How much frustration a ferromagnet on the square-kagome lattice with the diagonals of its squares survives, J = (−1, −0.5, J₃)

Spins 1/2 sit on the infinite square-kagome lattice with the diagonals of its squares. Its 2D cell has six sites (A1 to A4, B1, B2), and B2(−1,0) is B2 shifted by (−1,0) cells. Each cell's 14 bonds form three symmetry classes:
class 1, J₁ = −1: A1–B1, A1–B2(−1,0), A2–B1(0,−1), A2–B2, A3–B1(0,−1), A3–B2(−1,0), A4–B1, A4–B2 (making a connected net)
class 2, J₂ = −0.5: A1–A3, A1–A4, A2–A3, A2–A4 (making squares)
class 3, J₃ > 0: A1–A2, A3–A4 (diagonals, making dimers)
H = Σ J Sᵢ·Sⱼ counts each bond once, with ħ = 1. Bound J₃*, the largest J₃ at which the fully polarized state is a ground state.

Bounds are rounded outwards (lower ones down, upper ones up), and a tiny safety margin can shift even round values. Gaps and percentages come from the printed bounds.

Let p₁, p₂, p₃ average the singlet projector Π = 1/4 − S·S by class. A cell's energy exceeds the polarized state's by 8p₁ + 2p₂ − 2J₃p₃. Three spins obey aΠ₁₂ + bΠ₂₃ ≥ Π₁₃/(1/a + 1/b) for a, b > 0, like conductances in series. The path A1–A4–A2 spans a class-3 bond. Sharing each ferromagnetic coupling among that path's symmetry copies gives 1/2 to each of its two class-2 bonds. So J₃* ≥ 1/(2 × 2) = 1/4.

To test a magnon, tilt the spins by small angles proportional to u = 1, −1, −1, 1, 1, 0 on A1, A2, A3, A4, B1, B2, changing sign with each step along the second axis. A bond's Π is then proportional to (Δu)², and by class Σ(Δu)² is 4 × 1² = 4, 2 × 2² = 8 and 2 × 2² = 8. So J₃* ≤ (4 + 0.5 × 8)/8 = 1.

Each of these optimized states lies below the polarized one for J₃ over its entry, by interval arithmetic.
state | J₃* ≤
two magnons over 3000 nearby relative positions, with Bloch phases (0°, 0°) per cell | 0.841
three magnons over 9000 nearby relative positions, with Bloch phases (0°, 0°) per cell | 0.858
four magnons over 12000 nearby relative positions, with Bloch phases (0°, 0°) per cell | 0.862
one 12-site cluster joined by two 4-site gates, repeated by (1,1) (1,−1), with p₃ = 0.83 | 0.782

Spread the coefficients of 8p₁ + 2p₂ − 2J₃p₃ over a cluster to make an operator W, perhaps with added terms whose weights cancel over equivalent places. If W ≥ 0, then summing its symmetry copies shows that no state lies below the polarized one, so J₃* ≥ J₃. Here are six of 50 clusters tried with tuned weights, each the best trade-off of bound and simplicity in its size range, except V, picked as a weaker contrast:
I, A1 with its five neighbours: A1, A2, A3, A4, B1, B2(−1,0)
II, a tetrahedron with its four neighbours: A1, A2, A3, A4, B1, B2, B1(0,−1), B2(−1,0)
III, a class-3 bond with its six neighbours and three further sites: A1, A2, A3, A4, B1(0,−1), B1, B2(−1,0), B2, A1(0,−1), A4(0,−1), A2(−1,0)
IV, a class-3 bond with its six neighbours and five further sites: A1, A2, A3, A4, B1(0,−1), B1, B2(−1,0), B2, A1(0,−1), A4(0,−1), A1(1,0), A3(1,0), A2(−1,0)
V, B1 with its four neighbours and eight further sites: B1, A1, A4, A2(0,1), A3(0,1), A2, A3, A1(0,1), A4(0,1), B2, B2(−1,0), B2(0,1), B2(−1,1)
VI, B1 with its four neighbours and ten further sites: B1, A1, A4, A2(0,1), A3(0,1), A2, A3, A1(0,1), A4(0,1), B1(0,1), B1(0,−1), B2, B2(−1,0), B2(0,1), B2(−1,1)
The table has the best J₃ at which a search by Newton's method certified each, to 0.001, with the number of free weights in brackets.
cluster | sites | equal weights | tuned weights | added pair terms | added four-site terms | gap relative to 0.782 | seconds
I | 6 | 0.597 | 0.645 (3) | 0.657 (4) | 0.668 (10) | 15% | 0.3
II | 8 | 0.668 | none free | none free | none free | 15% | 0.3
III | 11 | 0.545 | 0.687 (15) | 0.692 (40) | not run | 12% | 7
IV | 13 | 0.467 | 0.694 (18) | 0.694 (60) | not run | 11% | 35
V | 13 | 0.640 | 0.682 (4) | 0.687 (6) | not run | 12% | 3
VI | 15 | 0.696 | 0.699 (5) | 0.714 (10) | not run | 8.7% | 21

At J₃ = 0.69, number the sites of VI from 1 to 15 and share out these weights evenly:
Π, class 1, total 8: 3.2 over 1–2, 1–3, 1–4, 1–5; 2 over 2–13, 3–12, 4–14, 5–15; 1.5 over 6–11, 7–11, 8–10, 9–10; 1.3 over 6–12, 7–13, 8–15, 9–14
Π, class 2, total 2: 0.5 over 2–3, 4–5; 1.2 over 2–7, 3–6, 4–9, 5–8; 0.3 over 6–7, 8–9
Π, class 3, total −1.38: −1.38 over 2–6, 3–7, 4–8, 5–9
Interval Cholesky factorization proves W ≥ 0.015 outside the polarized multiplet, where it vanishes, so J₃* ≥ 0.69. The table's 0.699 comes from a separate certificate at that J₃, with the weights tuned to seven decimals.

The best lower bound is the table's entry for VI with added pair terms, whose certificate isn't printed. So 0.714 ≤ J₃* ≤ 0.782. Cluster VI closes 87% of the distance from 0.25 to 0.782. The softest single magnon found would put the threshold at 1.000, which the state of one 12-site cluster joined by two 4-site gates proves too high by at least 0.218.